A one-dimensional cluster ABCD with contact forces

The real line holds one particle A of mass 4, one particle B of mass 2, one particle C of mass 1 and a fixed centre D. H = Σpᵢ²/2mᵢ + Σgᵢⱼδ(xᵢ − xⱼ) over six pairs (ħ = 1), where g(AB) = −4, g(AC) = −1, g(AD) = −2, g(BC) = −4, g(BD) = −4 and g(CD) = −2. Is ABCD stable, and where is the bottom E of its spectrum?

Decimal bounds, including those on the margin of stability, are rounded outwards (lower ones down, upper ones up). Percentages come from the printed bounds.

A pair of reduced mass μ has the cusp exp(−κ|x|), with κ = −μg: κ(AB) = 4 × 4/3 = 16/3, κ(AC) = 1 × 4/5 = 4/5, κ(AD) = 2 × 4 = 8, κ(BC) = 4 × 2/3 = 8/3, κ(BD) = 4 × 2 = 8 and κ(CD) = 2 × 1 = 2. So AB is bound at −½ × 16/3 × 4 = −32/3, AC is bound at −½ × 4/5 × 1 = −2/5, AD is bound at −½ × 8 × 2 = −8, BC is bound at −½ × 8/3 × 4 = −16/3, BD is bound at −½ × 8 × 4 = −16 and CD is bound at −½ × 2 × 2 = −2.

Share each particle's kinetic energy equally among its attractive pairs (three for A, three for B, three for C), which then have reduced masses μ(AB) = 4, μ(AC) = 12/5, μ(AD) = 12, μ(BC) = 2, μ(BD) = 6 and μ(CD) = 3. That gives E ≥ −Σμg²/2 = −636/5 = −127.2000.

Barta: E is at least the least Hψ/ψ of any positive ψ. The product ψ of the six cusps cancels every δ, and decays in each gap at the rate a = Σκ of the pairs spanning it. With vᵢ = −∂ᵢ ln ψ/mᵢ, the twelve orderings up to reflection have
ordering | a | v | Hψ/ψ = −Σ½mv² | probability
ABCD | 212/15, 292/15, 18 | −53/15, −8/3, 22/15, 0 | −1492/45 | 0.0387
ABDC | 212/15, 292/15, 82/15 | −53/15, −8/3, 0, 82/15 | −2116/45 | 0.1274
ACBD | 212/15, 18, 18 | −53/15, −58/15, 0, 0 | −292/9 | 0.0419
ACDB | 212/15, 18, 16 | −53/15, −58/15, 0, 8 | −868/9 | 0.0471
ADBC | 212/15, 242/15, 82/15 | −53/15, 0, 16/3, 82/15 | −3076/45 | 0.1538
ADCB | 212/15, 242/15, 16 | −53/15, 0, 2/15, 8 | −4004/45 | 0.0525
BACD | 16, 292/15, 18 | −8, −13/15, 22/15, 0 | −2996/45 | 0.0342
BADC | 16, 292/15, 82/15 | −8, −13/15, 0, 82/15 | −724/9 | 0.1126
BCAD | 16, 242/15, 18 | −8, −2/15, −7/15, 0 | −580/9 | 0.0412
BDAC | 16, 18, 82/15 | −8, 0, 47/15, 82/15 | −4436/45 | 0.1217
CABD | 82/15, 18, 18 | −82/15, −47/15, 0, 0 | −1556/45 | 0.1082
CBAD | 82/15, 242/15, 18 | −82/15, −16/3, −7/15, 0 | −1972/45 | 0.1207
The least value, in BDAC, proves E ≥ −4436/45 ≥ −98.5778. The probabilities go as 1/Πa, and averaging with their unrounded values gives E ≤ −63.3787.

The v need not be a gradient. Squaring ∂ᵢ + mᵢvᵢ proves E ≥ −max Σ½mv² whenever the separation speeds of two neighbours, before and after their exchange, add up to at least −2g: 8 for AB, 2 for AC, 4 for AD, 8 for BC, 8 for BD and 4 for CD. The centre D keeps v = 0. The optimum rounds to this, with v reversed and negated in mirror images.
ordering | v | Σ½mv²
ABCD | −5.21, −3.35, 1.34, 0 | 66.4085
ABDC | −4.7, −2.87, 0, 5.34 | 66.6747
ACBD | −4.92, −5.34, −2.03, 0 | 66.7915
ACDB | −3.47, −3.69, 0, 5.97 | 66.53075
ADBC | −3.15, 0, 5.13, 6.37 | 66.45035
ADCB | −2.88, 0, 0.31, 7.07 | 66.62175
BACD | −7.81, −1.67, 0.59, 0 | 66.74795
BADC | −7.31, −1.14, 0, 4.59 | 66.56935
BCAD | −7.99, −0.86, −1.12, 0 | 66.7187
BDAC | −6.12, 0, 2.86, 5.08 | 66.7168
CABD | −6.86, −4.44, −1.88, 0 | 66.4914
CBAD | −7.16, −6.29, −0.85, 0 | 66.6419
In BDAC, for instance, BD has 6.12 + 1.88 = 8 with DBAC, DA has 2.86 + 1.14 = 4 with BADC and AC has 2.22 − 0.22 = 2 with BDCA. Hence E ≥ −66.7915.

For an upper bound, let the rate in a gap depend freely on the two groups that it separates: a = 15 for A–BCD, 14.5 for B–ACD, 5.6 for C–ABD, 21.1 for D–ABC, 21 for AB–CD, 18.9 for AC–BD and 16.2 for AD–BC.
ordering | probability | v | Σ½mv² | contacts Σga
ABCD | 0.0319 | −3.75, −3, −0.1, 0 | 37.13 | −60 − 84 − 42.2 = −186.2
ABDC | 0.1203 | −3.75, −3, 0, 5.6 | 52.81 | −60 − 84 − 11.2 = −155.2
ACBD | 0.0355 | −3.75, −3.9, −1.1, 0 | 36.94 | −15 − 75.6 − 84.4 = −175
ACDB | 0.0516 | −3.75, −3.9, 0, 7.25 | 88.29 | −15 − 37.8 − 58 = −110.8
ADBC | 0.1560 | −3.75, 0, 5.3, 5.6 | 71.90 | −30 − 64.8 − 22.4 = −117.2
ADCB | 0.0602 | −3.75, 0, 1.7, 7.25 | 82.13 | −30 − 32.4 − 58 = −120.4
BACD | 0.0330 | −7.25, −1.625, −0.1, 0 | 57.85 | −58 − 21 − 42.2 = −121.2
BADC | 0.1245 | −7.25, −1.625, 0, 5.6 | 73.52 | −58 − 42 − 11.2 = −111.2
BCAD | 0.0428 | −7.25, −1.7, −1.225, 0 | 57.01 | −58 − 16.2 − 42.2 = −116.4
BDAC | 0.1383 | −7.25, 0, 3.325, 5.6 | 90.35 | −58 − 37.8 − 5.6 = −101.4
CABD | 0.0950 | −5.6, −3.325, −1.1, 0 | 39.00 | −5.6 − 75.6 − 84.4 = −165.6
CBAD | 0.1109 | −5.6, −5.3, −1.225, 0 | 46.77 | −22.4 − 64.8 − 42.2 = −129.4
The unrounded entries give E ≤ −64.5518, and sums of 3, 8 and 24 such functions give −64.7273, −65.1061 and −65.3731 (0.74 s).

Against E ≤ −65.3731, relative gaps are 95% for shared kinetic energy, 51% for Barta and 1.9% for the unrounded v, whose bound is −66.6019 (70 ms). Uncertified, the optimum's multipliers (and the trial state) give probability 0.164 (0.159) to ADBC, 0.167 (0.151) to BDAC and 0.143 (0.131) to BADC, the trial state's three likeliest orderings, while ⟨δ⟩ is 8.67 (8.35) for AB, 4.03 (4.05) for AC, 11.35 (11.60) for AD, 4.63 (4.45) for BC, 11.00 (10.70) for BD and 4.65 (4.68) for CD.

The same bound on the fragments gives thresholds of at least −48.7202 for C + ABD, at least −29.2853 for A + BCD, at least −19.1323 for D + ABC, −82/5 for AC + BD, −40/3 for AD + BC, −38/3 for AB + CD and at least −11.9358 for B + ACD. So ABCD is stable, by at least 16.6529, or about 25% of |E|.